Two qubits with XX coupling, and two modes with bond and rotating-wave coupling

With Pauli matrices X, Y, Z and untruncated oscillators a and b, in units of a's quantum,
H = 0.25(Z₁ + Z₂) + 0.25X₁X₂ + a†a + 2b†b + 0.5X₁X₂(a + a†) + [(0.4X₁ − 0.4iY₁ + 0.2X₂ − 0.2iY₂)b† + h.c.].
Bound the ground energy E from below, by sums of squares and by constraints on the ground state's moments.

Bounds are rounded outwards (lower ones down, upper ones up). Gaps and percentages come from the printed numbers, unless stated otherwise.

H is real and commutes with Z₁Z₂(−1)^(b†b). A Ritz state with up to 8 quanta gives E ≤ −0.75315998, which is S ≈ 0.194 below the uncoupled level at −0.559. Dropping the squares A†A with A = 0.5X₁X₂ + a and 2A†A with A = 0.2X₁ − 0.2iY₁ + 0.1X₂ − 0.1iY₂ + b leaves −0.45 + 0.09Z₁ + 0.21Z₂ + 0.17X₁X₂ − 0.08Y₁Y₂, so E ≥ −0.8406, a gap of 0.45 S.

Any other squares A†A may be dropped too, if what remains acts on the qubits alone. Letting A combine a, a†, b, b† and qubit operators of the same symmetry gives −0.7803, closing 69% of that gap. Further terms in A, the best pair first, with the runners-up in brackets:
Z₁X₂a and Z₁X₂a†: −0.7608, 91% closed (in their place, the pair with Z₁X₂b would reach about −0.7608 and that with iY₂b −0.7611).
X₁Z₂a and X₁Z₂a†: −0.7568, 96% closed (in their place, the pair with X₂a would reach about −0.7574 and that with iZ₁Y₂a −0.7578).
iZ₁Y₂a and iZ₁Y₂a†: −0.7549, 98% closed (in their place, the pair with X₂a would reach about −0.7549 and that with iY₁Z₂a −0.7549).
X₁X₂b and X₁X₂b†: −0.75382, 99% closed (in their place, the pair with Z₂b would reach about −0.75390 and that with X₁a −0.75398).

Pruned and rounded, such a certificate is H = R + Σ Qᵢⱼvᵢ†vⱼ, with Q positive semidefinite and given by its lower triangle:
v = (X₁, iY₁, X₂, iY₂, iY₁Z₂, b, b†, X₁Z₂a, Z₁X₂a, Z₁X₂a†),
Q = [0.112; −0.13, 0.337; 0.089, −0.097, 0.122; −0.048, 0.039, −0.037, 0.023; −0.036, 0.083, −0.075, 0.01, 0.068; 0.414, −0.338, 0.215, −0.198, 0.02, 1.985; −0.014, 0.062, −0.015, 0.002, 0.02, 0, 0.015; 0, 0, 0, 0, 0, 0, 0, 0.001; −0.041, 0.446, 0.053, −0.016, 0.034, −0.009, 0.096, 0, 0.975; −0.041, 0.054, −0.053, 0.016, 0.034, −0.096, 0.009, 0, 0, 0.024].
Expanding reproduces H's terms with oscillators, for example:
X₁b: 0.414 − 0.014 = 0.4
iY₁b: 0.338 + 0.062 = 0.4
X₂b: 0.215 − 0.015 = 0.2
iY₂b: 0.198 + 0.002 = 0.2
X₁X₂a: 0.446 + 0.054 = 0.5
a†a: 0.001 + 0.975 + 0.024 = 1
b†b: 1.985 + 0.015 = 2
Z₁a: 0.053 − 0.053 = 0
iX₁Y₂a: 0.034 − 0.034 = 0
iY₁X₂a: 0.041 − 0.041 = 0
What remains is R = −0.701 − 0.01(Z₁ − Z₂) + 0.072(X₁X₂ + Y₁Y₂ − Z₁Z₂), whose lowest eigenvalue gives E ≥ −0.775. This short version closes 75% of the first gap.

Allowing every A that is linear in the oscillators is the same as minimizing ⟨H⟩ over moments of degree 2 with all ⟨A†A⟩ ≥ 0, and gives −0.75344. An eigenstate also has ⟨[H, O]⟩ = 0, which that optimum violates. Of the most violated cases, these four gain most, with shares from unrounded bounds:
[H, Z₂a] = −0.5iX₁Y₂ − Z₂a − 0.5iX₁Y₂a − 0.4(X₂ab − X₂b†a) − 0.4i(Y₂ab + Y₂b†a) − i(X₁Y₂a² + X₁Y₂a†a) has the mean 0.0031. Imposed alone, it closes 1.5% of what is left.
[H, Z₁a] = −0.5iY₁X₂ − Z₁a − 0.5iY₁X₂a − 0.8(X₁ab − X₁b†a) − 0.8i(Y₁ab + Y₁b†a) − i(Y₁X₂a² + Y₁X₂a†a) has the mean 0.0030. Imposed alone, it closes 1.4% of what is left.
[H, X₁X₂a] = −0.5 − X₁X₂a + 0.5i(X₁Y₂a + Y₁X₂a) + 0.4(X₁Z₂ab − X₁Z₂b†a) + 0.8(Z₁X₂ab − Z₁X₂b†a) has the mean 0.0022. Imposed alone, it closes 1.0% of what is left.
[H, iY₁X₂a] = −0.5Z₁ − 0.5Z₁a + 0.5(X₁X₂a − Y₁Y₂a) − iY₁X₂a − Z₁a² − Z₁a†a + 0.4i(Y₁Z₂ab − Y₁Z₂b†a) − 0.8(Z₁X₂ab + Z₁X₂b†a) has the mean 0.0035. Imposed alone, it closes under 1% of what is left.
A ground state has ⟨O†[H, O]⟩ ≥ 0 as well, since O cannot lower its energy. The cases that limit the fourth moments are
O = a²: ⟨X₁X₂a†²a + 2a†²a²⟩ ≤ 0.
O = ab: ⟨0.4X₁a†b†a − 0.4iY₁a†b†a + 0.2X₂a†b†a − 0.2iY₂a†b†a + 0.5X₁X₂a†b†b + 3a†b†ab⟩ ≤ 0.
O = b²: ⟨0.8X₁b†²b − 0.8iY₁b†²b + 0.4X₂b†²b − 0.4iY₂b†²b + 4b†²b²⟩ ≤ 0.

In the table O runs over the products whose commutator fits the degree, and ⟨Oᵢ†[H, Oⱼ]⟩ is a positive matrix.
constraints | moments | lower bound | gap/S | time
degree 2: squares | 65 | −0.75344 | 0.0014 | 10 ms
and [H, O] | 65 | −0.75335 | 9.8e-4 | 20 ms
and O†[H, O] | 65 | −0.75335 | 9.8e-4 | 30 ms
degree 4: squares alone | 291 | −0.75344 | 0.0014 | 0.2 s
and O†[H, O] for O = a², ab, b² | 291 | −0.7531629 | 1.5e-5 | 0.2 s
and [H, O] | 291 | −0.7531619 | 9.9e-6 | 0.2 s
and O†[H, O] | 291 | −0.75316000* | 1.0e-7 | 0.6 s
*Proved, but the solver was too inaccurate to tell whether these constraints give more.
Squares of degree 4 alone gain nothing, as their quartic terms cannot cancel. The solver's residuals are bounded with the ground state's ‖aᵏψ‖ ≤ 0.5ᵏ and ‖bᵏψ‖ ≤ 0.6ᵏ, which follow from taking those powers for O. Maximizing ⟨H⟩ under the last row's constraints gives E ≤ −0.7531599 with no trial state.

With ⟨H⟩ held below the Ritz bound, the sixth row encloses these moments of the equal mixture of ground states:
moment | first row's optimum (uncertified) | proved
⟨Z₁⟩ | −0.621 | [−0.6207, −0.6206]
⟨Z₂⟩ | −0.600 | [−0.6001, −0.6000]
⟨X₁X₂⟩ | −0.696 | [−0.6977, −0.6976]
⟨X₁b⟩ | −0.011 | [−0.0110, −0.0109]
⟨iY₁b⟩ | −0.086 | [−0.0859, −0.0858]
⟨X₂b⟩ | 0.074 | [0.0746, 0.0747]
⟨iY₂b⟩ | −0.116 | [−0.1160, −0.1158]
⟨X₁X₂a⟩ | −0.367 | [−0.3658, −0.3657]
⟨a²⟩ | 0.184 | [0.1828, 0.1829]